Rotating before bounding: the transverse-field Ising model on an open chain of five sites

Each site has a spin ½ with Pauli matrices X, Y, Z, and a string is a product of these. Enclose the lowest eigenvalue E₀ of
  (a) H = 4Z₁Z₂ + 4Z₂Z₃ + 4Z₃Z₄ + 4Z₄Z₅ − X₁ − X₂ − X₃ − X₄ − X₅
  (b) H = −2Z₁Z₂ − Z₂Z₃ − Z₃Z₄ − 2Z₄Z₅ − X₁ − 4X₂ − 5X₃ − 4X₄ − X₅

Bounds, including intermediate ones, are rounded outwards (lower ones down, upper ones up). Percentages come from the rounded numbers as printed.

(a) A sum Σ aP of mutually anticommuting strings squares to Σ a², so it is at least −√(Σ a²). Splitting the terms into such groups,
  −X₂ + 4Z₁Z₂ ≥ −√(1 + 16) = −√17
  −X₃ + 4Z₂Z₃ ≥ −√(1 + 16) = −√17
  −X₄ + 4Z₃Z₄ ≥ −√(1 + 16) = −√17
  −X₅ + 4Z₄Z₅ ≥ −√(1 + 16) = −√17
  −X₁ ≥ −1
and E₀ ≥ −1 − 4√17 ≥ −17.4925.

A unitary U = exp(iθG/2) keeps the spectrum but changes this bound, so G and θ can be chosen to improve it. A string P that anticommutes with G becomes U†PU = cP + i·sPG, where c = cos θ and s = sin θ. G = Y₁Z₂ with c = 0.96, s = 0.28 sends
  4Z₁Z₂ → 3.84Z₁Z₂ + 1.12X₁, −X₁ → −0.96X₁ + 0.28Z₁Z₂, −X₂ → −0.96X₂ − 0.28Y₁Y₂
and gives H′ = 4.12Z₁Z₂ + 0.16X₁ + 4Z₂Z₃ + 4Z₃Z₄ + 4Z₄Z₅ − 0.96X₂ − 0.28Y₁Y₂ − X₃ − X₄ − X₅.

Grouping again,
  0.16X₁ − 0.28Y₁Y₂ ≥ −0.323
  −0.96X₂ + 4.12Z₁Z₂ ≥ −4.231
  −X₃ + 4Z₂Z₃ ≥ −4.124
  −X₄ + 4Z₃Z₄ ≥ −4.124
  −X₅ + 4Z₄Z₅ ≥ −4.124
so E₀ ≥ −16.926.

For an upper bound, use the rotated H and take the uniform mixture with Z₁Z₂ = Z₂Z₃ = Z₃Z₄ = Z₄Z₅ = −1. Only products of the fixed strings have nonzero means, so ⟨X₁⟩ = ⟨X₂⟩ = ⟨Y₁Y₂⟩ = ⟨X₃⟩ = ⟨X₄⟩ = ⟨X₅⟩ = 0. This gives ⟨H′⟩ = 4.12·(−1) + 4·(−1) + 4·(−1) + 4·(−1) = −16.12.

Hence −16.926 ≤ E₀ ≤ −16.12, a gap of 5.0% of the trial energy's depth below the spectrum's mean (at 0). Numerically (uncertified) E₀ ≈ −16.4434, so the lower bound has 60% of the slack.

(b) Grouping the terms,
  −4X₂ − 2Z₁Z₂ ≥ −√(16 + 4) = −2√5
  −5X₃ − Z₂Z₃ ≥ −√(25 + 1) = −√26
  −4X₄ − Z₃Z₄ ≥ −√(16 + 1) = −√17
  −X₅ − 2Z₄Z₅ ≥ −√(1 + 4) = −√5
  −X₁ ≥ −1
and E₀ ≥ −1 − 3√5 − √17 − √26 ≥ −16.9304.

G = Z₁Y₂ with c = 0.6, s = −0.8 sends
  −2Z₁Z₂ → −1.2Z₁Z₂ + 1.6X₂, −Z₂Z₃ → −0.6Z₂Z₃ + 0.8Z₁X₂Z₃, −X₁ → −0.6X₁ + 0.8Y₁Y₂, −4X₂ → −2.4X₂ − 3.2Z₁Z₂
and gives H′ = −4.4Z₁Z₂ − 0.8X₂ − 0.6Z₂Z₃ + 0.8Z₁X₂Z₃ − Z₃Z₄ − 2Z₄Z₅ − 0.6X₁ + 0.8Y₁Y₂ − 5X₃ − 4X₄ − X₅.
G = Z₁Y₂ with c = 0.96, s = −0.28 sends
  −4.4Z₁Z₂ → −4.224Z₁Z₂ + 1.232X₂, −0.8X₂ → −0.768X₂ − 0.224Z₁Z₂, −0.6Z₂Z₃ → −0.576Z₂Z₃ + 0.168Z₁X₂Z₃, 0.8Z₁X₂Z₃ → 0.768Z₁X₂Z₃ + 0.224Z₂Z₃, −0.6X₁ → −0.576X₁ + 0.168Y₁Y₂, 0.8Y₁Y₂ → 0.768Y₁Y₂ + 0.224X₁
and gives H″ = −4.448Z₁Z₂ + 0.464X₂ − 0.352Z₂Z₃ + 0.936Z₁X₂Z₃ − Z₃Z₄ − 2Z₄Z₅ − 0.352X₁ + 0.936Y₁Y₂ − 5X₃ − 4X₄ − X₅.

Grouping again,
  −0.352X₁ − 4.448Z₁Z₂ + 0.936Z₁X₂Z₃ ≥ −4.56
  0.464X₂ + 0.936Y₁Y₂ − 0.352Z₂Z₃ ≥ −1.103
  −5X₃ − Z₃Z₄ ≥ −5.1
  −4X₄ − 2Z₄Z₅ ≥ −4.473
  −X₅ ≥ −1
so E₀ ≥ −16.236.

For an upper bound, use the original H and take these blocks side by side (unnormalized, with Z = 1 on ↑):
  3|↑↑⟩ + 2|↑↓⟩ + 2|↓↑⟩ + 3|↓↓⟩ on sites 1 and 2, with ⟨X₁⟩ = ⟨X₂⟩ = 12/13, ⟨Z₂⟩ = 0, ⟨Z₁Z₂⟩ = 5/13
  5|↑↑↑⟩ + 3|↑↑↓⟩ + 3|↑↓↑⟩ + 4|↑↓↓⟩ + 4|↓↑↑⟩ + 3|↓↑↓⟩ + 3|↓↓↑⟩ + 5|↓↓↓⟩ on sites 3, 4 and 5, with ⟨X₃⟩ = 58/59, ⟨Z₃⟩ = 0, ⟨X₄⟩ = ⟨X₅⟩ = 54/59, ⟨Z₃Z₄⟩ = 9/59, ⟨Z₄Z₅⟩ = 23/59
A term's mean is the product of its parts' means in the blocks. This gives ⟨H⟩ = −2·(5/13) − 9/59 − 2·(23/59) − 12/13 − 4·(12/13) − 5·(58/59) − 4·(54/59) − 54/59 ≤ −15.8083.

Hence −16.236 ≤ E₀ ≤ −15.8083, a gap of 2.7% of the trial energy's depth below the spectrum's mean (at 0). Numerically E₀ ≈ −15.8901, so the lower bound has 81% of the slack.